Certifying the spin gap of the dication of 1,4-diphenylbutadiene in the Hubbard model

The neutral parent is C₁₆H₁₄, with the SMILES C(C=Cc1ccccc1)=Cc1ccccc1. Its 16 carbons, numbered in that order, have one π orbital each, and the 17 bonds are 1–2–…–9, 10–11–…–16, 1–10, 4–9 and 11–16. The Hamiltonian is H = −t Σ hᵢⱼ + U Σ nᵢ↑nᵢ↓, where hᵢⱼ = Σσ (c†ᵢσ cⱼσ + h.c.) hops along a bond. Here t = 1 and U = 3, so energies are in units of t.

For 14 π electrons in this finite lattice model, E(M) is the lowest energy with Sᶻ = M, that is, with total spin at least M. Is the ground state a singlet, and by what margin?

Bounds are rounded outwards (lower ones down, upper ones up). Gaps and ratios come from the rounded numbers.

The Hückel levels are ±2.183, ±2.123, ±1.667, ±1.342, ±1 (three times) and ±0.386, so 14 free electrons close a shell below a gap of 0.614.

Free electrons have −20.63 at M = 0 and −20.02 at M = 1. With the interaction, matrix-product states of bond dimension 200 give E(0) ≤ −13.522 and E(1) ≤ −13.163.

The trial states suggest Δ = E(1) − E(0) ≈ 0.359, but a positive lower bound on Δ needs a lower bound on E(1) above −13.522. We minimize ⟨H⟩ over moments for which ⟨A†B⟩ is a positive semidefinite matrix, and verify the dual solution in interval arithmetic. The sector enters as ⟨A†Z⟩ = 0 for Z = Σnᵢ − 14 and, for M = 1, the total Sᶻ − 1. Moments are averaged over the eight permutations of the atoms that preserve H. Rung 0 draws A and B from 1, cᵢσ, nᵢ, nᵢ↑nᵢ↓, cᵢ↑cᵢ↓ and the spins Sᵢ, and each later rung adds a family, all together with adjoints, spin-rotated images and i ↔ j.

rung | added | moments | seconds | E(0) ≥ | E(1) ≥ | Δ ≥ | Δ ≤
0 | – | 277 and 501 | 0.5 | −20.630 | −20.016 | −6.494 | 7.467
1 | nᵢ↓cᵢ↑ on the 16 atoms | 386 and 719 | 0.8 | −14.992 | −14.726 | −1.204 | 1.829
2 | Sᶻᵢcⱼ↑ + S⁻ᵢcⱼ↓ on the 17 bonds | 761 and 1486 | 3.9 | −14.206 | −13.969 | −0.447 | 1.043
3 | Sᶻᵢcₖ↑ + S⁻ᵢcₖ↓ on the 20 pairs i, k two bonds apart | 1441 and 2945 | 23 | −14.052 | −13.845 | −0.323 | 0.889
4 | c†ᵢσ cⱼσ′ and cᵢσ cⱼσ′ on the 17 bonds | 1836 and 3987 | 56 | −14.046 | −13.838 | −0.316 | 0.883

No rung proves Δ > 0: the last leaves 0.675 between the bounds on E(1), which is 1.9 times the expected gap. The differences of each rung's two lower bounds, 0.266, 0.237, 0.207 and 0.208 from rung 1 on, are only estimates. At rung 2, a rotation-invariant mixture with only ⟨S²⟩ ≥ 2 has 761 moments and gives E(1) ≥ −14.206, a loss of 0.237.

Some uncertified moments at rung 4, beside the symmetry-averaged trial states', are:

moment | M = 0, optimum | M = 0, trial | M = 1, optimum | M = 1, trial
⟨Sᶻ₁⟩ | 0.000 | 0.000 | 0.059 | 0.115
⟨Sᶻ₃⟩ | 0.000 | 0.000 | 0.094 | 0.063
⟨Sᶻ₄⟩ | 0.000 | 0.000 | 0.027 | 0.091
⟨Sᶻ₅⟩ | 0.000 | 0.000 | 0.086 | 0.056
⟨Sᶻ₆⟩ | 0.000 | 0.000 | 0.040 | −0.016
⟨Sᶻ₇⟩ | 0.000 | 0.000 | 0.068 | 0.151
⟨h₁₂⟩ | 1.143 | 1.240 | 1.068 | 0.884
⟨h₁,₁₀⟩ | 1.090 | 0.990 | 1.131 | 1.196
⟨h₃₄⟩ | 1.039 | 1.135 | 0.961 | 0.963
⟨h₄₅⟩ | 0.932 | 0.894 | 0.959 | 0.884
⟨h₅₆⟩ | 1.207 | 1.277 | 1.129 | 1.297
⟨h₆₇⟩ | 1.092 | 1.093 | 1.091 | 1.015

For other values of U the first rungs give these lower bounds on Δ.

U | E(0) ≤ | E(1) ≤ | difference | rung 1 | rung 2
1 | −17.772 | −17.252 | 0.520 | 0.108 | 0.302
2 | −15.413 | −14.974 | 0.439 | −0.580 | −0.085
4 | −12.042 | −11.745 | 0.297 | −1.703 | −0.747
8 | −8.757 | −8.600 | 0.157 | −2.687 | −1.295
16 | −6.604 | −6.526 | 0.078 | −3.125 | −1.458